Temple's inequality by Wick ordering in two dimensions

(a) A particle in two dimensions has H = −∇² + V with V = x⁴/10 + 2x²y² + y² (ħ²/2m = 1). E₀ is its lowest energy. Enclose E₀ from the mean and variance of H in a Gaussian.
(b) As in (a), with V = x⁴/5 + 2x²y² + y².
(c) As in (a), with V = x⁴/2 + 2x²y² + y².

Bounds are rounded outwards (lower ones down, upper ones up), and energy variances are rounded up. Gaps and percentages come from the rounded numbers as printed.

(a) The ground state is unchanged by every reversal of coordinates that keeps V; let E₁ be the next such level. With V₀ = 4x²/9 + y²,
  V − V₀ = (1/10)(x² − 20/9)² + 2x²y² − 40/81
V₀'s first such excited state is the one that grows as x² times its Gaussian, at 2/3 + 1 + 4/3 + 4/3 = 13/3, so E₁ ≥ 13/3 − 40/81 > 19/5 = ρ. If E₁ ≥ ρ, then (H − E₀)(H − ρ) ≥ 0, so a state of mean energy η < ρ and variance σ² gives Temple's bounds η − σ²/(ρ − η) ≤ E₀ ≤ η.

If a Gaussian φ² gives x the variance α, the Wick powers :x²: = x² − α, :x³: = x³ − 3αx and :x⁴: = x⁴ − 6αx² + 3α² are orthogonal, with ⟨(:xⁿ:)²⟩ = n!αⁿ. Mixed powers are their products. In them, the constant term of Hφ/φ is η and the rest gives σ².

Take φ = e^(−x²/2 − y²), with variances (1/2, 1/4). Then
  Hφ/φ = x⁴/10 + 2x²y² − x² − 3y² + 3
    = (1/10):x⁴: + 2:x²y²: − (1/5):x²: − 2:y²: + 83/40
  σ² = (1/10)²(3/2) + 2²(1/16) + (1/5)²(1/2) + 2²(1/8) ≤ 0.785
with 64% of that from :y²:. So η = 83/40 and E₀ ≥ 83/40 − 0.785/(19/5 − 83/40) = 4471/2760 > 1.619.

Take φ = e^(−x²/2 − 3y²/4), with variances (1/2, 1/3). Then
  Hφ/φ = x⁴/10 + 2x²y² − x² − 5y²/4 + 5/2
    = (1/10):x⁴: + 2:x²y²: − (1/30):x²: − (1/4):y²: + 239/120
  σ² = (1/10)²(3/2) + 2²(1/9) + (1/30)²(1/2) + (1/4)²(2/9) ≤ 0.474
with 94% of that from :x²y²:. So η = 239/120 and E₀ ≥ 239/120 − 0.474/(19/5 − 239/120) > 1.729.

So 1.729 ≤ E₀ ≤ 1.992, a gap of 13% of the zero-point energy. Numerically (uncertified) E₀ ≈ 1.9488. On the same scale the lower bounds 1.619 and 1.729 miss it by 17% and 11%, and the upper bounds 2.075 and 1.992 by 6.5% and 2.2%.

(b) With V₀ = x² + y²,
  V − V₀ = (1/5)(x² − 5/2)² + 2x²y² − 5/4
V₀'s first such excited state is the one that grows as x² times its Gaussian, at 1 + 1 + 2 + 2 = 6, so E₁ ≥ 6 − 5/4 = 19/4 = ρ.

Take φ = e^(−x²/2 − y²), with variances (1/2, 1/4). Then
  Hφ/φ = x⁴/5 + 2x²y² − x² − 3y² + 3
    = (1/5):x⁴: + 2:x²y²: + (1/10):x²: − 2:y²: + 43/20
  σ² = (1/5)²(3/2) + 2²(1/16) + (1/10)²(1/2) + 2²(1/8) ≤ 0.815
with 61% of that from :y²:. So η = 43/20 and E₀ ≥ 43/20 − 0.815/(19/4 − 43/20) = 191/104 > 1.836.

Take φ = e^(−2x²/3 − 2y²/3), with variances (3/8, 3/8). Then
  Hφ/φ = x⁴/5 + 2x²y² − 16x²/9 − 7y²/9 + 8/3
    = (1/5):x⁴: + 2:x²y²: − (26/45):x²: − (1/36):y²: + 1991/960
  σ² = (1/5)²(243/512) + 2²(81/1024) + (26/45)²(9/32) + (1/36)²(9/32) ≤ 0.43
with 74% of that from :x²y²:. So η = 1991/960 and E₀ ≥ 1991/960 − 0.43/(19/4 − 1991/960) > 1.913.

So 1.913 ≤ E₀ ≤ 2.074, a gap of 8.0% of the zero-point energy. Numerically (uncertified) E₀ ≈ 2.0206. On the same scale the lower bounds 1.836 and 1.913 miss it by 9.1% and 5.3%, and the upper bounds 2.150 and 2.074 by 6.4% and 2.6%.

(c) With V₀ = x² + y²,
  V − V₀ = (1/2)(x² − 1)² + 2x²y² − 1/2
V₀'s first such excited state is the one that grows as x² times its Gaussian, at 1 + 1 + 2 + 2 = 6, so E₁ ≥ 6 − 1/2 = 11/2 = ρ.

Take φ = e^(−x² − y²/2), with variances (1/4, 1/2). Then
  Hφ/φ = x⁴/2 + 2x²y² − 4x² + 3
    = (1/2):x⁴: + 2:x²y²: − (9/4):x²: + (1/2):y²: + 75/32
  σ² = (1/2)²(3/32) + 2²(1/16) + (9/4)²(1/8) + (1/2)²(1/2) ≤ 1.04
with 61% of that from :x²:. So η = 75/32 and E₀ ≥ 75/32 − 1.04/(11/2 − 75/32) > 2.014.

Take φ = e^(−3x²/4 − 3y²/4), with variances (1/3, 1/3). Then
  Hφ/φ = x⁴/2 + 2x²y² − 9x²/4 − 5y²/4 + 3
    = (1/2):x⁴: + 2:x²y²: − (7/12):x²: − (7/12):y²: + 20/9
  σ² = (1/2)²(8/27) + 2²(4/81) + (7/12)²(2/9) + (7/12)²(2/9) ≤ 0.423
with 47% of that from :x²y²:. So η = 20/9 and E₀ ≥ 20/9 − 0.423/(11/2 − 20/9) > 2.093.

So 2.093 ≤ E₀ ≤ 2.223, a gap of 6.0% of the zero-point energy. Numerically (uncertified) E₀ ≈ 2.1707. On the same scale the lower bounds 2.014 and 2.093 miss it by 7.2% and 3.6%, and the upper bounds 2.344 and 2.223 by 8.0% and 2.4%.